Quantum free energy of a well with threefold symmetry at T = 1/2

With ħ and Boltzmann's constant 1, H = (p_x² + p_y²)/2 + V on the whole plane, and V = (x² − y² + x)² + (2xy − y)² + (1/4)(x² + y²)². Bound F = −T ln Z, where Z = tr e^(−H/T).

Bounds are rounded outwards (lower ones down, upper ones up), and the gaps between them come from the printed numbers, unless stated otherwise.

Expanded, V = (5/4)x⁴ + (5/2)x²y² + (5/4)y⁴ + 2x³ − 6xy² + x² + y².

Take a Gaussian state centred at 0 with covariances [1/5, 0; 0, 1/5] in position and [9/7, 0; 0, 9/7] in momentum. By Wick, ⟨x⁴⟩ = 3/25, ⟨x²y²⟩ = 1/25, ⟨y⁴⟩ = 3/25, ⟨x³⟩ = 0, ⟨xy²⟩ = 0, ⟨x²⟩ = 1/5 and ⟨y²⟩ = 1/5, so ⟨H⟩ = 9/7 + 3/20 + 1/10 + 3/20 + 1/5 + 1/5 = 73/35. The covariances' product has eigenvalues (n + ½)² = 9/35, 9/35, and those Bose occupations give the entropy S = Σ[(n + 1)ln(n + 1) − n ln n] ≈ 0.08443. Any state has ⟨H⟩ − TS ≥ F (Gibbs–Bogoliubov), so F ≤ 2.0435.

Oscillator states |n,m⟩ of frequencies 5/2 and 5/2 have ⟨H⟩ = (3/10)n² + (2/5)nm + (3/10)m² + (43/20)n + (43/20)m + 41/20, whose lowest values are 2.050, 4.500, 4.500, 7.350, 7.550, 7.550. By Peierls's inequality their Boltzmann factors sum to at most Z, so all those with n, m ≤ 17 together give F ≤ 2.0426.

From below, V = (5/8)x² + (5/8)y² − 25/64 + P with P = (x² − y² + x)² + (2xy − y)² + (1/4)(x² + y² − 5/4)² ≥ 0. Dropping P lowers every level, and leaves a harmonic well with floor −25/64 and ω² = 5/4, 5/4. The floor plus Σ T ln(2 sinh(ω/2T)), about −0.39063 + 0.50250 + 0.50250, gives F ≥ 0.6143.

Golden–Thompson, tr e^(A+B) ≤ tr e^A e^B, puts F above its classical value: Z ≤ (T/2π) ∫e^(−V/T). The first factor is 0.07958, and interval arithmetic puts the integral at most 1.40408, so F ≥ 1.0958.

Jensen's inequality for paths about their centroid (Feynman–Hibbs) smears V with variance 1/(12T) = 1/6 into (5/4)x⁴ + (5/2)x²y² + (5/4)y⁴ + 2x³ − 6xy² + (8/3)x² + (8/3)y² + 11/18. The same formula then bounds Z from below, with an integral of at least 0.16427, so F ≤ 2.1687.

Another split, picked for its gap in a larger basis, is V = (5/2)x² + (5/2)y² − 25/4 + P with P = (x² − y² + x)² + (2xy − y)² + (1/4)(x² + y² − 5)². Now keep P, and let Π project on the harmonic well's states of few quanta. The levels of ΠHΠ bound F from above. Replacing P by the smaller PΠ(ΠPΠ)⁻¹ΠP (Bazley–Fox) bounds it from below, and changes only finitely many harmonic levels, so the rest sum exactly. Gaps are relative to the estimated mean energy above V's minimum, Δ ≈ 2.00.
quanta | states | F ≥ | F ≤ | gap/Δ | time
1 | 3 | −0.233 | 2.060 | 115% | <0.01 s
2 | 6 | 1.177 | 2.034 | 43% | <0.01 s
4 | 15 | 1.864 | 1.932 | 3.4% | <0.01 s
6 | 28 | 1.9081 | 1.9143 | 0.31% | 0.01 s
8 | 45 | 1.9112 | 1.9125 | 0.065% | 0.01 s
12 | 91 | 1.911763 | 1.911828 | 0.0033% | 0.04 s
16 | 153 | 1.9117915 | 1.9117940 | 0.00013% | 0.07 s
22 | 276 | 1.9117926 | 1.9117928 | 1.0×10⁻⁵% | 0.2 s
With 45 states the first levels lie in [1.9302, 1.9312], [3.90, 3.92], [3.90, 3.92], [5.97, 6.02], [6.70, 6.76], [6.70, 6.76]. With the first split, 45 states would leave an unrounded gap of 3.3% of Δ. That split's harmonic bound beats the first row's lower bound.

These are the bounds on F over a range of temperatures, with each simple method's parameters chosen anew.
T | harmonic: F ≥ | classical: F ≥ | 276 states | Gaussian: F ≤ | Peierls: F ≤ | Hibbs: F ≤
1 | −0.034 | 1.069 | [1.659, 1.660] | 1.882 | 1.880 | 1.729
1/2 | 0.614 | 1.095 | [1.911, 1.912] | 2.044 | 2.043 | 2.169
1/4 | 0.740 | 0.841 | [1.930, 1.931] | 2.051 | 2.050 | 3.015
1/8 | 0.749 | 0.578 | [1.930, 1.931] | 2.051 | 2.050 | 6.640